A nuclear rotor with a frozen quasiparticle at spin 41/2: bounds from sums of squares

A rigid core with rotational constants a_k = 1, 2, 6 carries a fixed angular momentum j = (0, 0, 13/2). Its energy is Σ a_k (S_k − j_k)², less the constant 253.5. On the 42 states of S = 41/2, with [S_x, S_y] = iS_z,
H = S_x² + 2 S_y² + 6 S_z² − 78 S_z.
Bound the lowest eigenvalue E.

Bounds are rounded outwards (lower ones down, upper ones up). Gaps and percentages come from the printed numbers, unless stated otherwise.

A coherent state along the unit vector n has ⟨S_x²⟩ = 410 n_x² + 10.25, so ⟨H⟩ = 410 n_x² + 820 n_y² + 2460 n_z² − 1599 n_z + 92.25. At n = (√0.8479, 0, 0.39), E ≤ 190.5. At the unrounded minimum the curvatures of ⟨H⟩/S are 40.00 and 169.6, so harmonic fluctuations would lower its 190.44 by (√169.6 − √40.00)²/4, to 179.22 (uncertified). With m the projection on the unrounded best n, the states m = 39/2 and 37/2 lie 105 and 206 above m = 41/2, and |⟨41/2|H|37/2⟩| ≈ 46.4. Mixing m ≥ 37/2 gives E ≤ 180.38, m ≥ 33/2 gives E ≤ 178.90, m ≥ 25/2 gives E ≤ 178.56 and m ≥ 9/2 gives E ≤ 178.55.

Berezin–Lieb. H is an integral over coherent-state projectors, which resolve the identity, of a function found by S_x → 21.5 n_x and S_x² → 21.5·22 n_x² − 10.75. So E is at least that function's minimum on the sphere. The function is 473 n_x² + 946 n_y² + 2838 n_z² − 1677 n_z − 96.75. Adding −473 (n² − 1) and completing squares, E ≥ −96.75 + 473 − 838.5²/2365 ≥ 78.9.

Real squares. Adding −1 times the Casimir S_x² + S_y² + S_z² = 440.75 gives H − 440.75 = S_y² + 5 S_z² − 78 S_z. Completing each square, E ≥ 440.75 − 39²/5 ≥ 136.5. Equality would need the sharp values S_y = 0 and S_z = 7.8, against ΔS_x ΔS_y ≥ |⟨S_z⟩|/2 = 3.9. Complex squares A†A, with A linear in the spin, could also use the commutators, but here the best of them give only 136.59.

Diagonalization gives E ≤ 178.5422, which is about 11.9 below the best coherent state's 190.44. Gaps are shares of that 11.9. The harmonic estimate is too high by 5.7%. The best sums of squares of polynomials of degree d in the spin give these bounds, beside the (uncertified) moments of their dual solutions. Each row has its own certificate, which isn't printed.
d | operators | E ≥ | gap | ⟨S_x²⟩ | ⟨S_y²⟩ | ⟨S_z²⟩ | ⟨S_z⟩ | time
1 | 4 | 136.5900 | 353% | 379.89 | 0.04 | 60.82 | 7.80 | 30 ms
2 | 9 | 178.0230 | 4.4% | 352.56 | 22.15 | 66.03 | 7.89 | 70 ms
3 | 16 | 178.5370 | 0.044% | 352.87 | 21.51 | 66.37 | 7.89 | 0.2 s
4 | 25 | 178.5419 | 0.0025% | 352.88 | 21.49 | 66.37 | 7.89 | 0.6 s
exact | – | 178.5421 | – | 352.88 | 21.49 | 66.37 | 7.89 | –

For other spins, with the linear terms multiplied by S/20.5, the energy, that scale and each method's gap are below. The row S = 41/2 uses the figures above, and the others unrounded ones.
S | E ≤ | scale | Berezin–Lieb | real squares | d = 1 | d = 2
5 | 21.3 | 3.60 | 723% | 261% | 260% | 6.6%
10 | 57.9 | 5.96 | 841% | 340% | 339% | 9.1%
41/2 | 178.6 | 11.9 | 837% | 353% | 353% | 4.4%
41 | 589.6 | 23.6 | 832% | 358% | 358% | 2.1%
82 | 2108.0 | 47.0 | 829% | 360% | 360% | 1.1%